Five protons and six neutrons in the 0f7/2 shell with a Gaussian force: bounds on the lowest I = 5/2, T = 1/2 level

Five protons and six neutrons occupy one j = 7/2 orbit, a finite basis of 16 states, as in the simplest model of ⁵¹Mn on a ⁴⁰Ca core. In MeV,
H = −2 n₀ − 0.77 n₁ − 0.49 n₂ − 0.83 n₃ − 0.1 n₄ − 0.97 n₅ + 0.08 n₆ − 2.57 n₇,
where n_J counts the pairs of angular momentum J = 0, …, 7 (isospin 1 for even J, 0 for odd). The pair energies come, scaled and rounded, from an attraction ∝ exp(−r²/μ²) in even partial waves, and a repulsion half as strong in odd ones, with μ = 1 in units of the oscillator length. Bound E, the lowest of the eight levels with total spin I = 5/2 and isospin T = 1/2.

Bounds are rounded outwards (lower ones down, upper ones up), and the certificate's collected terms down. Gaps and percentages come from the printed numbers.

⟨H⟩ depends only on the mean n_J ≥ 0, so minimizing it under any conditions that every state obeys bounds E from below. There are 11·10/2 = 55 pairs, so E ≥ 55·(−2.57) = −141.35. Written as a sum over pairs, T² fixes Y = n₀ + n₂ + n₄ + n₆ at T(T + 1)/2 + 3·11·9/8 = 75/2. Likewise I² fixes X = 2 n₁ + 6 n₂ + 12 n₃ + 20 n₄ + 30 n₅ + 42 n₆ + 56 n₇ at I(I + 1) + 11·9·j(j + 1) = 35/4 + 6237/4 = 1568. These sum rules give −90.86, at n₀ = 47/2, n₆ = 14 and n₇ = 35/2.

The square of the rank-k multipole operator (k = 2, …, 7) can't be negative. Recoupled into pairs, it is G_k = 11 + 2 Σ R_k(J) n_J ≥ 0, with R_k(J) = −8(−1)^J{7/2 7/2 J; 7/2 7/2 k} (a 6j symbol). The isovector one (k ≥ 1) is G′_k = 33 + 2 (Σ_(J even) − 3 Σ_(J odd)) R_k(J) n_J ≥ 0. The five holes form pairs too. In a channel of w = 2J + 1 (singlet) or 3(2J + 1) (triplet) states, reordering the operators counts h_J = n_J + w(1 − 2·11/16) ≥ 0 of them, so n₀ ≥ 9/8, n₁ ≥ 9/8, n₂ ≥ 45/8, n₃ ≥ 21/8, n₄ ≥ 81/8, n₅ ≥ 33/8, n₆ ≥ 117/8 and n₇ ≥ 45/8. The SO(5) quasi-spin Casimir gives n₀ = [(11 − v)(11 − v)/4 + t(t + 1) − 3/4]/8 at seniority v and reduced isospin t. State counting allows (v, t) = (3, 3/2), (3, 1/2) and (5, 1/2), with n₀ = 19/8, 2 and 9/8, so n₀ ≤ 19/8.

Of these 22 inequalities the minimum violates 14. Each step imposes the violated one that raises the bound most. Only the closest runners-up are named, and bounds come from the unrounded minima.
1. G₇ = 11 − (12870 n₀ − 10010 n₁ + 6006 n₂ − 2730 n₃ + 910 n₄ − 210 n₅ + 30 n₆ − 2 n₇)/6435 is −36.1 there. Imposing G₇ ≥ 0 gives E ≥ −54.26, at n₀ ≈ 4.26, n₁ ≈ 1.42, n₄ ≈ 33.24 and n₇ ≈ 16.08. In its place, n₀ ≤ 19/8 would give −60.97, G′₁ (which was −86) would give −62.69 and G′₃ (which was −51) would give −71.75.
2. G′₂ = 33 + (210 n₀ − 510 n₁ + 98 n₂ − 30 n₃ − 70 n₄ + 330 n₅ − 70 n₆ − 294 n₇)/105 is −32.6 there. Imposing G′₂ ≥ 0 gives E ≥ −46.00, at n₀ ≈ 3.31, n₄ ≈ 32.14, n₅ ≈ 5.41, n₆ ≈ 2.04 and n₇ ≈ 12.09. In its place, n₅ ≥ 33/8 would give −48.08, G₅ (which was −27) would give −49.77 and n₃ ≥ 21/8 would give −51.08.
3. G₅ = 11 − (6006 n₀ + 286 n₁ − 3146 n₂ + 78 n₃ + 2678 n₄ − 2178 n₅ + 742 n₆ − 98 n₇)/3003 is −20.5 there. Imposing G₅ ≥ 0 gives E ≥ −43.51, at n₁ ≈ 0.139, n₂ ≈ 8.33, n₄ ≈ 25.33, n₅ ≈ 4.70, n₆ ≈ 3.84 and n₇ ≈ 12.66. In its place, n₂ ≥ 45/8 would give −44.33.
4. Imposing n₃ ≥ 21/8 gives E ≥ −42.35, at n₀ ≈ 0.818, n₂ ≈ 8.13, n₃ = 21/8, n₄ ≈ 20.92, n₅ ≈ 3.23, n₆ ≈ 7.63 and n₇ ≈ 11.64. In its place, G′₁ (which was −53) would give −43.33.
5. Imposing n₅ ≥ 33/8 gives E ≥ −41.11, at n₀ ≈ 1.12, n₂ ≈ 7.65, n₃ = 21/8, n₄ ≈ 20.09, n₅ = 33/8, n₆ ≈ 8.64 and n₇ = 43/4. In its place, G′₁ (which was −36) would give −42.23.
6. G′₁ = 33 − (126 n₀ − 354 n₁ + 102 n₂ − 234 n₃ + 46 n₄ − 18 n₅ − 42 n₆ + 294 n₇)/63 is −29.8 there. Imposing G′₁ ≥ 0 gives E ≥ −40.68, at n₀ ≈ 3.787, n₁ ≈ 2.170, n₂ ≈ 6.898, n₃ = 21/8, n₄ ≈ 10.895, n₅ = 33/8, n₆ ≈ 15.920 and n₇ ≈ 8.580. In its place, n₆ ≥ 117/8 would give −40.75.
7. Imposing n₀ ≤ 19/8 gives E ≥ −39.18, at n₀ = 19/8, n₁ ≈ 2.17, n₂ ≈ 10.37, n₃ = 21/8, n₄ = 253/32, n₅ = 33/8, n₆ ≈ 16.85 and n₇ ≈ 8.58. In its place, G₃ (which was −1.1) would give −40.37.
8. Imposing n₄ ≥ 81/8 gives E ≥ −38.81, at n₀ = 19/8, n₁ ≈ 2.17, n₂ = 577/64, n₃ = 21/8, n₄ = 81/8, n₅ = 33/8, n₆ ≈ 15.98 and n₇ ≈ 8.58. In its place, G₃ (which was −2.2) would give −38.90.
Now all 22 hold, and G₇, G′₂ and G₅ are no longer tight. For a certificate, subtract the conditions with rounded multipliers, collect terms, and give all 55 pairs the lowest coefficient:
H ≥ H − 0.2733 h₃ − 0.7333 h₅ − 0.1936 G′₁ − 1.415 (19/8 − n₀) − 0.1683 h₄ − 1.667 (Y − 75/2) − 0.003542 (X − 1568)
≥ 63.7632 − 1.8648 n₀ − 1.8650 n₁ − 1.8649 n₂ − 1.8649 n₃ − 1.8648 n₄ − 1.8649 n₅ − 1.8649 n₆ − 1.8649 n₇
≥ 63.7632 − 55·1.8650 ≥ −38.82. The unrounded certificate, which isn't printed, proves the stronger −38.81.
Leaving out one group at a time, the linear program falls to −40.37 without seniority, to −40.36 without the hole pairs and to −39.98 without the G′_k, and can spare the even-rank G_k or the odd-rank G_k.

Trial states in this sector bound E from above. One of greatest G₂, with n_J ≈ 2.05, 1.99, 8.49, 3.21, 10.81, 4.19, 16.15, 8.12, gives E ≤ −37.16. The best I = 5/2, T = 1/2 vector in 117 determinants (40 ms), with n_J ≈ 2.23, 1.85, 8.30, 3.27, 10.79, 4.33, 16.17, 8.04, gives E ≤ −37.33. The best vector's excess of 1.49 MeV over −38.82 comes from the certificate's terms (multiplier times value in the unrounded state), led by 0.1936·4.27 for G′₁ (55%), 1.415·0.140 for (19/8 − n₀) (13%), 0.2733·0.649 for h₃ (12%), 0.7333·0.209 for h₅ (10%) and 0.1683·0.670 for h₄ (8%). The other 2% is rounding and smaller terms.

For O of the form a†a†a† (T1) or a†a†a (T2), the three-body terms of O†O + OO† ≥ 0 cancel, which leaves 37 matrix conditions on the n_J, of size ≤ 8. Step 8 violates nine, above all T2 at rank 9/2 and isospin 1/2. That one implies −47 n₀ + 105 n₁ − 43 n₂ + 156 n₃ − 9 n₄ + 51 n₅ + 16 n₆ − 66 n₇ ≥ 0, where step 8 has −53, and this cut alone gives −38.63. With all 37, a minimum (uncertified) has n_J ≈ 2.38, 1.89, 8.61, 3.20, 10.35, 4.13, 16.17, 8.29.
conditions | E ≥ | gap | time
sum rules | −90.86 | 1455% | <1 ms
linear program | −38.81 | 40% | 1 ms
+ T1 | −38.81 | 40% | 20 ms
+ T2 | −38.13 | 22% | 50 ms
Gaps to the upper bound are shares of the 3.68 MeV of binding below −33.65, the mean energy of all T = 1/2 states. So −38.13 ≤ E ≤ −37.33 MeV, with the lower bound from the T2 row, whose own certificate isn't printed.

Adding ⟨H⟩ ≤ −37.33 and extremizing each n_J encloses its mean in the true lowest state.
J | linear program | + T1, T2
0 | 1.33 to 2.38 | 1.79 to 2.38
1 | 1.12 to 2.69 | 1.30 to 2.56
2 | 6.31 to 10.23 | 6.79 to 9.44
3 | 2.62 to 4.37 | 2.62 to 4.09
4 | 10.12 to 14.27 | 10.12 to 13.32
5 | 4.12 to 5.95 | 4.12 to 5.16
6 | 14.62 to 16.75 | 15.01 to 16.56
7 | 7.61 to 8.58 | 7.79 to 8.30
An average state of this isospin has n₀ = 75/56, so the lowest one has at least 1.3 times as many J = 0 pairs.